A quantum dot of six unit cubes in two layers

Layer 1:
· A B C
D E · ·

Layer 2:
· · · ·
F · · ·

Layers are stacked along z, with x to the right and y up the page. Bound the lowest eigenvalue λ of the continuum −∇² in the union of A to F, with ψ = 0 on its surface. Where is the coarse lower bound's slack?

Bounds are rounded outwards (lower ones down, upper ones up). Gaps come from the printed bounds.

Enlarging the dot lowers λ, so the enclosing 4×2×2 box gives λ ≥ π²(1/16 + 1/4 + 1/4) ≥ 5.551. The ball of the same volume 6, with a radius just under 1.1273, lies lower too (Faber–Krahn), so λ ≥ π²/1.1273² ≥ 7.766. Along a wall-to-wall chord of length ℓ, the kinetic energy is at least π²/ℓ² per unit probability. Summed over the axis-parallel chords through a point, 1/ℓ² is 1/9 + 1/4 + 1 = 49/36 in A; 1/4 + 1/4 + 1 = 3/2 in D and E; 1/9 + 1 + 1 = 19/9 in B and C; 1/4 + 1 + 1 = 9/4 in F. So λ ≥ 49π²/36 ≥ 13.43.

A plane section, which costs at least its own lowest level (certified separately), can replace two of the chords. Each cube then pays for its section and for the chord normal to it.

normal | sections and their lower bounds | a cheapest cube | λ ≥
x | AE, DF 12.33; B, C 19.73 | A: 12.33 + π²/9 | 13.42
y | DEF 9.58; ABC 10.96 | E: 9.58 + π²/4 | 12.04
z | ABCDE 8.51; F 19.73 | D: 8.51 + π²/4 | 10.97

The inscribed 3×1×1 box ABC gives λ ≤ 19π²/9 ≤ 20.84. A better trial state mixes the normalized ground states of four boxes, each extended by zero: u₁ on ABC (3×1×1, level 20.84), u₂ on AE (1×2×1, level 22.21), u₃ on DE (2×1×1, level 22.21) and u₄ on DF (1×1×2, level 22.21). Where they overlap, (∫uᵢuⱼ, ∫∇uᵢ·∇uⱼ) is (0.214, 2.89) for u₁u₂; (0.360, 5.34) for u₂u₃ and u₃u₄. These are rounded to the safe side, and ψ = 9u₁ + 10u₂ + 9u₃ + 6u₄ has ∫ψ² ≥ 440.2 and ∫|∇ψ|² ≤ 8565.73, so λ ≤ 19.46.

Hersch's method gives each shared face its own number p, and adds p∫ψ² over that face to the energy on one side and −p∫ψ² on the other, which changes nothing in total. Each cube then separates into intervals with these Robin coefficients at their ends (∞ at walls), and λ is at least the lowest cube's level. The table gives each interval's two coefficients and its ground state, with rounded constants and coordinates measured within the cube, and adds up the exact levels, each rounded down.

cube | x ends: ground state | y | z | level ≥
A | (∞, 1.8): sin(2.25x) | (−0.4, ∞): sin(1.26(1−y)) | (∞, ∞): sin(πz) | 5.04 + 1.59 + 9.86 = 16.49
B | (−1.8, 1.9): sinh(1.80(1−x) + 1.8) | (∞, ∞): sin(πy) | (∞, ∞): sin(πz) | −3.24 + 9.86 + 9.86 = 16.48
C | (−1.9, ∞): sinh(1.80(1−x)) | (∞, ∞): sin(πy) | (∞, ∞): sin(πz) | −3.24 + 9.86 + 9.86 = 16.48
D | (∞, −0.5): sin(1.17x) | (∞, ∞): sin(πy) | (∞, 1.9): sin(2.27z) | 1.35 + 9.86 + 5.14 = 16.35
E | (0.5, ∞): sin(1.84(1−x)) | (∞, 0.4): sin(1.79y) | (∞, ∞): sin(πz) | 3.37 + 3.20 + 9.86 = 16.43
F | (∞, ∞): sin(πx) | (∞, ∞): sin(πy) | (−1.9, ∞): sinh(1.80(1−z)) | 9.86 + 9.86 − 3.24 = 16.48

Hence λ ≥ 16.35, set by D, which beats the planes' 13.42. Subdividing tightens this. Each row below uses the optimal p on its grid for the lower bound, and Rayleigh–Ritz with piecewise triquadratic functions for the upper one. Graded parts grow as 1:3:5 from both ends.

parts per side | numbers p | functions | lower | upper | gap/upper | time
1 | 5 | 11 | 16.45 | 18.45 | 11% | 10 ms
2 equal | 92 | 207 | 17.09 | 18.21 | 6.2% | 30 ms
4 equal | 944 | 2303 | 17.58 | 18.06 | 2.7% | 0.2 s
4 graded | 944 | 2303 | 17.68 | 18.04 | 2.0% | 0.2 s
6 graded | 3420 | 8591 | 17.83 | 18.02 | 1.1% | 1.0 s

With undivided cubes, the best p makes all 6 levels equal, and their Lagrange multipliers act as probabilities. On the best trial state the 6 inequalities have a total slack of 18.02 − 16.45 ≈ 1.6. The shares, uncertified, are:

cube | multiplier | trial probability | slack
E | 36.6% | 38.5% | 42.6%
A | 25.8% | 25.8% | 27.8%
D | 25.0% | 24.9% | 24.1%
B | 6.9% | 6.0% | 2.9%
F | 5.6% | 4.5% | 2.6%
C | 0.1% | 0.3% | <0.1%